Freezing one spin at a time: a lower bound for an 11-site piece of the triangular lattice in the Hubbard model

The sites, with one orbital each, lie on a triangular grid:

     1
   2   3
 4   5   6   7   8
           9  10
            11

The 18 nearest-neighbour bonds are 1–2–3, 4–5–6–7–8, 9–10–11, 1–3, 2–4, 2–5, 3–5, 3–6, 6–9, 7–9, 7–10, 8–10 and 9–11. The Hamiltonian is H = −t Σ hᵢⱼ + U Σ nᵢ↑nᵢ↓, where hᵢⱼ = Σσ (c†ᵢσ cⱼσ + h.c.) hops along a bond. Here t = 1 and U = 8, so energies are in units of t.

We bound E₀, the lowest energy of this finite lattice model with eight electrons, from below using only 11×11 matrices.

Bounds are rounded outwards (lower ones down, upper ones up), unless marked “about”. Gaps and percentages come from the printed numbers.

The one-electron levels are −3.529, −2.935, −0.833, −0.618 (twice), 0.463, 1.361, 1.473, 1.618 (twice) and 2, so eight free electrons leave an open shell, with two in the two orbitals at −0.618. Minimizing the one-body part and the interaction separately gives about −15.83. From above, the best determinant found, which breaks spin symmetry with |n↑ − n↓| up to 0.82, gives −8.367 and a Lanczos vector of spin 0 over 108,900 determinants gives E₀ ≤ −10.490, a correlation energy of 2.123.

Every multiplet has a state with four electrons of each spin. Write H = H↑ + H↓, where H↑ has the up spins' one-body terms and half of the interaction. The down electrons don't move in H↑ (a Falicov–Kimball model), so its minimum is found by freezing them on four sites, raising those by 4, and filling the lowest four levels. H↓ has the same minimum. There are 330 patterns, in 66 symmetry classes, and all were bounded in interval arithmetic in <0.01 s. These are the lowest eight and the highest two. A bond is cut if just one of its ends holds a frozen electron.

frozen on | equivalent patterns | bonds cut | moving electrons there | energy ≥
{1, 3, 4, 5} | 2 | 6 | 0.28 | −5.8538
{1, 3, 4, 7} | 8 | 10 | 0.25 | −5.8285
{1, 3, 4, 10} | 4 | 10 | 0.26 | −5.8138
{3, 4, 8, 9} | 4 | 12 | 0.25 | −5.7435
{1, 3, 4, 8} | 8 | 8 | 0.23 | −5.7429
{1, 2, 3, 4} | 4 | 4 | 0.22 | −5.7017
{1, 2, 8, 9} | 8 | 10 | 0.23 | −5.6764
{1, 4, 8, 9} | 4 | 10 | 0.23 | −5.6377
{2, 3, 7, 10} | 4 | 12 | 0.38 | −4.8514
{2, 3, 5, 10} | 2 | 10 | 0.39 | −4.8413

With {1, 3, 4, 5} frozen, the filled levels are −3.275, −1.392, −0.618 and −0.569, and the next is 1.097. Before rounding, the filled levels add up to the table's first energy, so E₀ ≥ 2×(−5.8538) = −11.7076. That closes 77% of the distance from −15.83 to the upper bound and leaves 57% of the correlation energy.

Nothing yet makes the frozen and the moving electrons share one density, as the two spins do at Sᶻ = 0 in any multiplet. Adding Σ wᵢ(nᵢ↑ − nᵢ↓) to H↑ and subtracting it from H↓ leaves H unchanged, and keeps the halves mirror images. A moving electron now pays wᵢ and a frozen one −wᵢ. The table gives mean densities per spin and site for the pattern above, each rounded on its own, and tuned values of w, with w₁ = 0.

equivalent sites | frozen | moving | trial state | w
1, 4, 8, 11 | 1/2 | 0.31 | 0.41 | 0
2, 10 | 0 | 0.58 | 0.34 | 0.14
3, 5, 7, 9 | 1/2 | 0.25 | 0.33 | 0.13
6 | 0 | 0.61 | 0.38 | 0.22

lowest patterns now | bonds cut | filled levels' sum ≥ | Σw over the pattern | energy ≥
{1, 2, 6, 10} | 12 | −5.1916 | 0.5 | −5.6916
{1, 3, 4, 5} | 6 | −5.4314 | 0.26 | −5.6914
{1, 3, 4, 10} | 10 | −5.4213 | 0.27 | −5.6913
{2, 6, 8, 9} | 12 | −5.1996 | 0.49 | −5.6896
{2, 6, 7, 9} | 10 | −5.0679 | 0.62 | −5.6879
{1, 3, 4, 7} | 10 | −5.4165 | 0.26 | −5.6765

So E₀ ≥ 2×(−5.6916) = −11.3832, and the gap shrinks by 27%, to 42% of the correlation energy. For other U and electron numbers N the same steps give:

U | N | a lowest pattern at w = 0 | bonds cut | E₀ ≥ | with tuned w | E₀ ≤ (determinant)
−4 | 8 | {1, 4, 6, 10} | 12 | −25.642 | −25.391 | −23.283
0.5 | 8 | {1, 3, 4, 5} | 6 | −15.420 | −15.301 | −15.164
2 | 8 | {1, 3, 4, 5} | 6 | −14.351 | −14.104 | −13.260
4 | 8 | {1, 3, 4, 5} | 6 | −13.217 | −12.930 | −11.065
16 | 8 | {1, 2, 3, 4} | 4 | −10.469 | −10.147 | −6.391
8 | 2 | {1} | 2 | −6.944 | −6.730 | −6.520
8 | 4 | {1, 8} | 4 | −12.220 | −11.306 | −9.778
8 | 6 | {1, 4, 8} | 6 | −12.955 | −12.057 | −9.662
8 | 10 | {2, 3, 4, 7, 10} | 12 | −8.406 | −8.126 | −5.180
8 | 12 | {2, 3, 5, 6, 7, 10} | 10 | −0.855 | −0.162 | 2.997
8 | 14 | {1, 2, 3, 5, 6, 7, 9} | 6 | 12.911 | 13.682 | 16.488